Classical spins with pseudo-dipolar and Dzyaloshinskii–Moriya terms on the bcc lattice, with J₁, P₁ and D₁

The infinite bcc lattice consists of the integer points (x, y, z) with all three coordinates even or all odd, with metric R² = x² + y² + z². Each site has a classical unit vector S in three dimensions, and each pair of class 1 has the energy J₁ S·S′ + P₁(n·S)(n·S′) + D₁ n·(S×S′). For the separation (x, y, z) from S to S′, n is the shortest integer vector along it.

class | R² | example | pairs per site
1 | 3 | (0,0,0) to (1,1,1) | 4

Bound the ground-state energy per site, E₀, for (J₁, P₁, D₁) = (−2, 2, −1), (2, −3, −3), (4, 3, 1) and (2, 1, −3).

Decimal bounds are rounded outwards (lower ones down, upper ones up). Gaps come from the printed bounds.

The Luttinger–Tisza method relaxes |S| = 1 on every site to ⟨|S|²⟩ = 1 on average. The energy is then a quadratic form in Fourier modes, so E₀ ≥ min λ(k), where λ is the lowest eigenvalue of Λ = ½ Σ M e^(ik·r), summed over the separations r, with M the matrix of a bond S·MS′. Here k·r = ux + vy + wz. The nonzero upper entries are
Λ(x,x) = Λ(y,y) = Λ(z,z) = 4J₁ cos u cos v cos w + 4P₁ cos u cos v cos w
Λ(x,y) = −4P₁ sin u sin v cos w + 4D₁ i cos u cos v sin w
Λ(x,z) = −4P₁ sin u cos v sin w − 4D₁ i cos u sin v cos w
Λ(y,z) = −4P₁ cos u sin v sin w + 4D₁ i sin u cos v cos w

Symmetric points of the zone, with some exact eigenvalues, are:
k₁ = (0°, 0°, 0°): 4J₁ + 4P₁ (×3)
k₂ = (180°, 0°, 0°): −4J₁ − 4P₁ (×3)
k₃ = (90°, 90°, 0°): −4P₁, 0, 4P₁
k₄ = (90°, 90°, 90°): 0 (×3)

For (−2, 2, −1), the largest singular value of M is 4 in class 1, so term by term E₀ ≥ −4·4 = −16.
In floating point, λ = 0, 0, −8, 0 at the symmetric points. The least found is −8, at k₃. A grid of N steps along each reciprocal period misses at most B(2π/N)²/8, where B sums bounds on Λ's second derivatives in those phases. With B = 24, the grids N = 8, 64, 8192 (refined only where needed, in interval arithmetic) each have the least λ = −8, and so prove E₀ ≥ −9.9, −8.029, −8.0001, in 0.6 s.
Collinear spins with periods (1,1,1), (1,−1,1), (2,0,−2), pointing along [−1,0,1] at (0,0,0); [1,0,−1] at (2,0,0), have energies per site, coupling by coupling, of (0, −8, 0) and E = −8. So −8.0001 ≤ E₀ ≤ −8. Relative to the size of the upper bound, the gaps were 100% (terms) and 0.0013% (Luttinger–Tisza, all from the grid and rounding).

For (2, −3, −3), the largest singular value of M is 7 in class 1, so term by term E₀ ≥ −4·7 = −28.
Here λ = −4, 4, −12, 0 at the symmetric points. The least found is −100/7, at k = (53.3°, 53.3°, 0°). With B = 42, the grids N = 8, 64, 8192 have the least λ = −14, −14.2856, −100/7, and so prove E₀ ≥ −17.3, −14.337, −14.2858, in 1 s. The eigenvector there is elliptical, with axis ratio 0.63.
Coplanar spins with periods (1,1,1), (1,−1,1), (4,0,−4), pointing along [1,−1,1] at (0,0,0); [−1,−1,−1] at (2,0,0); [1,1,1] at (0,0,2); [−1,1,−1] at (4,0,0), have energies (4, −10, −8) and E = −14. So −14.2858 ≤ E₀ ≤ −14. The gaps were 100% (terms) and 2.0% (Luttinger–Tisza).

For (4, 3, 1), the largest singular value of M is 13 in class 1, so term by term E₀ ≥ −4·13 = −52.
Here λ = 28, −28, −12, 0 at the symmetric points. The least found is −28.3906, at k = (173.6°, 6.4°, 6.4°). With B = 78, the grids N = 8, 64, 8192 have the least λ = −28, −28.3848, −28.3906, and so prove E₀ ≥ −34.1, −28.479, −28.3907, in 0.8 s.
Collinear spins with periods (2,0,0), (0,2,0), (0,0,2), pointing along [0,0,1] at (0,0,0); [0,0,−1] at (1,1,1), have energies (−16, −12, 0) and E = −28. Coplanar spins at azimuth k·r on the site at r, with k = (−173.6°, 6.4°, 6.4°), all at polar angle 90° (as whenever none is given), turning right-handedly about (1,1,1) and averaged over a common phase, have energies (−15.7027, −11.9252, −0.7627) and E ≤ −28.3906. So −28.3907 ≤ E₀ ≤ −28.3906. The gaps were 83% (terms) and 0.00035% (Luttinger–Tisza, all from the grid and rounding).

For (2, 1, −3), the largest singular value of M is √31 in class 1, so term by term E₀ ≥ −4·√31 ≥ −22.28.
Here λ = 12, −12, −4, 0 at the symmetric points. The least found is −16.9706, at k = (135°, 0°, 0°). With B = 54, the grids N = 8, 64, 8192 each have the least λ = −16.97056, and so prove E₀ ≥ −21.2, −17.036, −16.9706, in 2 s.
Coplanar spins with k = (135°, 0°, 0°), turning right-handedly about (1,0,0) and averaged over a common phase, have energies (−5.65685, −2.82843, −8.48528) and E ≤ −16.9705. So −16.9706 ≤ E₀ ≤ −16.9705. The gaps were 31% (terms) and 0.00059% (Luttinger–Tisza, all from the grid and rounding).